A one-dimensional cluster A₂B₂ with contact forces

The real line holds two bosons A of mass 1 and two bosons B of mass 5. H = Σpᵢ²/2mᵢ + Σgᵢⱼδ(xᵢ − xⱼ) over six pairs (ħ = 1), where g(AA) = 2, g(AB) = −4 and g(BB) = −1. Is A₂B₂ stable, and where is the bottom E of its spectrum?

Decimal bounds, including those on the margin of stability, are rounded outwards (lower ones down, upper ones up). Percentages come from the printed bounds.

A pair of reduced mass μ has the cusp exp(−κ|x|), with κ = −μg: κ(AA) = −2 × 1/2 = −1, κ(AB) = 4 × 5/6 = 10/3 and κ(BB) = 1 × 5/2 = 5/2. So AB is bound at −½ × 10/3 × 4 = −20/3 and B₂ is bound at −½ × 5/2 × 1 = −5/4.

Hall–Post: the internal kinetic energy is the sum of the pairs' relative ones with weights (mᵢ + mⱼ)/12, and each weight divides that pair's energy. Dropping the AA repulsion leaves E ≥ −4 × (20/3)/(1/2) − (5/4)/(5/6) = −329/6 ≥ −54.8334.

Barta: E is at least the least Hψ/ψ of any positive ψ. The product ψ of the six cusps cancels every δ, and decays in each gap at the rate a = Σκ of the pairs spanning it. With vᵢ = −∂ᵢ ln ψ/mᵢ, the four orderings up to reflection have
ordering | a | v | Hψ/ψ = −Σ½mv² | probability, rounded to sum to 1
AABB | 17/3, 40/3, 55/6 | −17/3, −23/3, 5/6, 11/6 | −289/18 − 529/18 − 125/72 − 605/72 = −667/12 | 0.2243
ABAB | 17/3, 49/6, 55/6 | −17/3, −1/2, −1, 11/6 | −289/18 − 5/8 − 1/2 − 605/72 = −307/12 | 0.3663
ABBA | 17/3, 49/6, 17/3 | −17/3, −1/2, 1/2, 17/3 | −289/18 − 5/8 − 5/8 − 289/18 = −1201/36 | 0.2962
BAAB | 55/6, 49/6, 55/6 | −11/6, 1, −1, 11/6 | −605/72 − 1/2 − 1/2 − 605/72 = −641/36 | 0.1132
The least value, in AABB, proves E ≥ −667/12 ≥ −55.5834. The probabilities go as 1/Πa, halved for ABBA and BAAB with no separate mirror image, and averaging with their unrounded values gives E ≤ −33.7366.

The v need not be a gradient. Squaring ∂ᵢ + mᵢvᵢ proves E ≥ −max Σ½mv² whenever the separation speeds of two neighbours, before and after their exchange, add up to at least −2g: −4 for AA, 8 for AB and 2 for BB. The optimum rounds to this, with v reversed and negated in mirror images.
ordering | v | Σ½mv²
AABB | −4.28, −6.28, 0.56, 1.56 | 35.7464
ABAB | −5.67, −1.31, −0.15, 2.48 | 35.75195
ABBA | −5.87, −0.5, 0.5, 5.87 | 35.7069
BAAB | −2.64, 1, −1, 2.64 | 35.848
In AABB, for instance, AA has 2 × (−2) = −4, AB has 6.84 + 1.16 = 8 with ABAB and BB has 2 × 1 = 2. Hence E ≥ −35.848.

For an upper bound, let the rate in a gap depend freely on the two groups that it separates: a = 5.5 for A–AB₂, 10.3 for B–A₂B, 12.1 for A₂–B₂ and 9.7 for AB–AB.
ordering | probability | v | Σ½mv² | contacts Σga
AABB | 0.2668 | −5.5, −6.6, 0.36, 2.06 | 47.84 | 11 − 48.4 − 10.3 = −47.7
ABAB | 0.3328 | −5.5, −0.84, −0.6, 2.06 | 27.68 | −22 − 38.8 − 41.2 = −102
ABBA | 0.3116 | −5.5, −0.84, 0.84, 5.5 | 33.78 | −22 − 9.7 − 22 = −53.7
BAAB | 0.0888 | −2.06, 0.6, −0.6, 2.06 | 21.58 | −41.2 + 19.4 − 41.2 = −63
The unrounded entries give E ≤ −34.5839, and sums of 3, 8 and 24 such functions, with identical particles told apart and then symmetrized, give −34.7277, −34.9178 and −34.9808 (0.98 s).

Against E ≤ −34.9808, relative gaps are 57% for Hall–Post, 59% for Barta and 2.2% for the unrounded v, whose bound is −35.7423 (9 ms). Dropping the AA repulsion lowers that to −40.840. Uncertified, the optimum's multipliers (and the trial state) give probability 0.292 (0.329) to ABAB, 0.308 (0.301) to ABBA and 0.338 (0.294) to AABB, the trial state's three likeliest orderings, while ⟨δ⟩ is 2.21 (2.30) for AA, 4.42 (4.31) for AB and 5.20 (5.62) for BB.

The same bound on the fragments gives thresholds of at least −20.3514 for A + AB₂, −40/3 for AB + AB, at least −10.8282 for B + A₂B and −5/4 for A₂ + B₂. So A₂B₂ is stable, by at least 14.6294, or about 42% of |E|.